Li²⁺ in a spherical cavity with a screening cloud: local-energy bounds

In atomic units, H = −½∇² − 3/r + 3 − (4/9)r² acts in the 3D continuum region r < 1.5, with ψ = 0 at r = 1.5. The terms after the first two are the potential of a uniform cloud of charge −3 that fills the ball. Bound E, the second level with ℓ = 1, from both sides. Levels are counted within that sector.

Bounds, including intermediate ones, are rounded outwards (lower ones down, upper ones up). Gaps and shortfalls come from the printed numbers.

The terms 3 − (4/9)r² are at least 2. Removing the wall at r = 1.5 lowers every level, to the Coulomb level n = 1 + 2 = 3, so E ≥ −3²/(2·3²) + 2 = 1.500. A share 0.29 of the kinetic energy holds −3/r above its level n = 2, −1.125/0.29. The other 0.71 sees the empty cavity, whose second level exceeds 13.26, so E ≥ 0.71·13.26 − 1.125/0.29 + 2 ≥ 7.535. The tangent 3/r ≤ (5/8)/r² + 18/5 turns the empty cavity's Bessel order 3/2 into 1. That function's second positive zero exceeds 7.015, so E ≥ 7.015²/4.5 − 18/5 + 2 ≥ 9.335.

Put r = 1.5x and write the radial function as r f(x). On 0 < x < 1,
  Hf = [−2x f″ − 8f′ − (18 − 27x + 9x³)f]/(9x).
The boundary condition is f(1) = 0. Any such f with one simple node and a bounded local energy e = Hf/f is the second eigenfunction of H − e, with eigenvalue 0, so E lies between the extremes of e. The node is put at x = 6/11. For e to stay finite, f needs f′(0) = −(9/4)f(0) (the cusp), f″(1) = −4f′(1) and f″(6/11) = −(22/3)f′(6/11).

The simplest choice is f = 173664 − 390744x − 401724x² + 1611246x³ − 1356289x⁴ + 363847x⁵ = (1 − x)(6 − 11x)(28944 + 16884x − 72180x² + 33077x³). Then e = (3292800 − 891052x − 2804742x² + 741123x³ + 649620x⁴ − 297693x⁵)/(260496 + 151956x − 649620x² + 297693x³), which is least near x = 0.48 and greatest at x = 0, so 10.74 ≤ E ≤ 12.65.

Degree 7 allows:
  f = (1 − x)(6 − 11x)(1584 + 924x − 2815x² − 1294x³ + 2867x⁴ − 891x⁵) = 9504 − 21384x − 15174x² + 50255x³ + 8235x⁴ − 68319x⁵ + 46684x⁶ − 9801x⁷,
  f′ = −21384 − 30348x + 150765x² + 32940x³ − 341595x⁴ + 280104x⁵ − 68607x⁶,
  f″ = −30348 + 301530x + 98820x² − 1366380x³ + 1400520x⁴ − 411642x⁵,
  9x·Hf = 945000x − 2113416x² − 1860984x³ + 6866631x⁴ − 3453219x⁵ − 1765080x⁶ + 1362771x⁷ + 350244x⁸ − 420156x⁹ + 88209x¹⁰,
  e = (17500 + 10446x − 36949x² + 3320x³ + 13198x⁴ − 1379x⁵ − 2867x⁶ + 891x⁷)/(1584 + 924x − 2815x² − 1294x³ + 2867x⁴ − 891x⁵).
Expand both polynomials in x^j(1 − x)^(7 − j):
j | numerator | denominator | ratio
0 | 17500 | 1584 | 11.048
1 | 132946 | 12012 | 11.068
2 | 393227 | 35993 | 10.925
3 | 587765 | 53931 | 10.898
4 | 478408 | 43461 | 11.008
5 | 212835 | 18920 | 11.249
6 | 47680 | 4200 | 11.352
7 | 4160 | 375 | 11.093
The denominators are positive, so f has no other zero and e is a weighted mean of the ratios. Rows 3 and 6, rounded outwards, prove 10.898 ≤ E ≤ 11.353. Subdivision sharpens that to 10.972 ≤ E ≤ 11.227, with e least near x = 0.37.

The next level in the sector is Δ ≈ 12.5 higher. Polynomials that share a numerical solution's node, near x = 0.5435, are fitted to flatten e about its energy. Checked exactly, they give:
degree | lower | upper | gap/Δ | seconds
7 | 11.040 | 11.102 | 0.0050 | 0.01
9 | 11.0709 | 11.0726 | 1.4e-4 | 0.02
11 | 11.071766 | 11.071799 | 2.6e-6 | 0.03
13 | 11.07178309 | 11.07178356 | 3.8e-8 | 0.04

At E ≈ 11.072 the eigenfunction's series begins 1 − 2.25x − 1.61x² + 5.34x³ + 0.207x⁴ − 4.65x⁵, and f/9504 begins 1 − 2.25x − 1.60x² + 5.29x³ + 0.866x⁴ − 7.19x⁵. The printed f of degree 7 has ⟨r⟩ ≈ 0.7990, against 0.8006 for the eigenfunction (both uncertified). Its bounds are 0.020 Δ apart, while its mean energy is only 1.9e-5 Δ below E (from unrounded values). With the node held at 6/11, the fit of degree 13 gives only 10.95 ≤ E ≤ 11.20, a gap of 0.020 Δ. The comparison bounds fall short of the best upper bound by 0.77 Δ (free atom), 0.28 Δ (shared kinetic energy) and 0.14 Δ (inverse-square tangent).

Local-energy bounds on the lowest level at four values of ℓ:
ℓ | lower | upper
0 | −1.557 | −1.556
1 | 3.235 | 3.236
2 | 6.625 | 6.626
3 | 10.311 | 10.312
So E lies above the lowest levels of ℓ = 0, 1, 2 and 3.